Casimir bounds for Mn₈ as a cubane with a dangling site on each vertex

All 8 sites are Mn³⁺ (s = 2). H = Σ J Sᵢ·Sⱼ over 10 bonds (model values, cm⁻¹):
J = 10 on 1–2, 1–3, 1–4, 2–3, 2–4, 3–4
J = −8 on 1–5, 2–6, 3–7, 4–8
Bound E₀, the lowest of its 390,625 energies, by splitting H into solvable pieces.

Bounds are rounded outwards (lower ones down, upper ones up). Gaps, the slack and its shares come from the printed numbers.

If H is a sum of pieces, E₀ is at least the sum of their lowest eigenvalues. S(A) sums the spins on the sites A, so S(A)² = Σ s(s+1) + 2Σ Sᵢ·Sⱼ. Two such spins of sizes a and b, coupled to c (written a ⊗ b → c), have S(A)·S(B) = [c(c+1) − a(a+1) − b(b+1)]/2. Images are under the 24 symmetries generated by (3 4)(7 8), (1 2)(5 6) and (2 3)(6 7).

Minimizing each bond, E₀ ≥ −6×10×2×(2 + 1) − 4×8×2×2 = −488. That would need S₁·S(2,3,4) = −3×6 = −18, below its minimum −14.

A star is a site with some of its neighbours. A linear program shares the couplings among stars:
  5 S₁·S(2,3,4) ≥ −5×2×(6 + 1) = −70; likewise S₂·S(1,3,4), S₃·S(1,2,4) and S₄·S(1,2,3)
  −8 S₁·S₅ ≥ −8×2×2 = −32; likewise S₂·S₆, S₃·S₇ and S₄·S₈
Pairs in several pieces get their full J: 2×5 = 10 on 1–2 (and pairs equivalent by symmetry). So E₀ ≥ −4×70 − 4×32 = −408. No weights do better: ⟨Sᵢ·Sⱼ⟩ = −14/3 on 1–2, 1–3, 1–4, 2–3, 2–4, 3–4; 4 on 1–5, 2–6, 3–7, 4–8 obeys all such inequalities at this energy. But it makes S(1,2,3,4)² = 24 + 2×(−6×14/3) = −32, below its minimum 0.

Adding triangles and tetrahedra:
  5 S(1,2,3,4)² ≥ 0
  −8 S₁·S₅ ≥ −8×2×2 = −32; likewise S₂·S₆, S₃·S₇ and S₄·S₈
Subtract the squares' s(s+1) terms, 20×6 = 120. So E₀ ≥ −4×32 − 120 = −248. Bicliques such as S(1,2)·S(3,4) gain nothing.

Any state's mean energy bounds E₀ from above. A collinear state with 2, 3, 6, 7 down frustrates 1–4, 2–3 and gives −4×40 − 4×32 + 2×40 = −208. In a coupled state Sᵢ acts as gᵢS(A) (projection theorem), with g = 1 at first. Joining A to B adds the energy K times the product S(A)·S(B), where K = Σ J gᵢgⱼ over the bonds between them:
  Align S(1,4,5,8) to 8: g = 1/4, inner bonds 10×4 − 2×8×4 = −24.
  Align S(2,3,6,7) to 8: g = 1/4, inner bonds 10×4 − 2×8×4 = −24.
  S(1,4,5,8) with S(2,3,6,7), 8 ⊗ 8 → 0: product (0 − 72 − 72)/2 = −72, K = 4×10×(1/4)×(1/4) = 2.5, energy −180.
So E₀ ≤ −2×24 − 180 = −228, with S = 0.

method | certified E₀ | relative gap to −232.53
10 bonds | ≥ −488.00 | 110%
+ 44 stars | ≥ −408.00 | 75%
+ 5 triangles and tetrahedra | ≥ −248.00 | 6.7%
+ 3 bicliques | ≥ −248.00 | 6.7%
+ mixtures of S(A)², S(B)², S(A)·S(B) (<0.1 s) | ≥ −248.00 | 6.7%
SDP, ⟨O†O⟩ ≥ 0 for O linear in the spins (4 moments, <0.1 s) | ≥ −312.01 | 34%
SDP, O quadratic (36 moments, <0.1 s) | ≥ −233.10 | 0.25%
collinear | ≤ −208.00 | 11%
coupled | ≤ −228.00 | 1.9%
matrix-product state (80 multiplets kept, S = 0, 0.7 s) | ≤ −232.53 | 0

Uncertified ⟨Sᵢ·Sⱼ⟩, averaged over images, in the matrix-product state (coupled state in brackets): −1.79 (−1.67) on 1–2, 3.91 (4.00) on 1–5. The last split's slack, −232.53 + 248 = 15.47, divides among its pieces by how far their means in that state (from unrounded correlations) exceed their minima:
piece | mean | minimum | share with images
5 S(1,2,3,4)² | 12.43 | 0 | 80%
−8 S₁·S₅ | −31.24 | −32 | 20%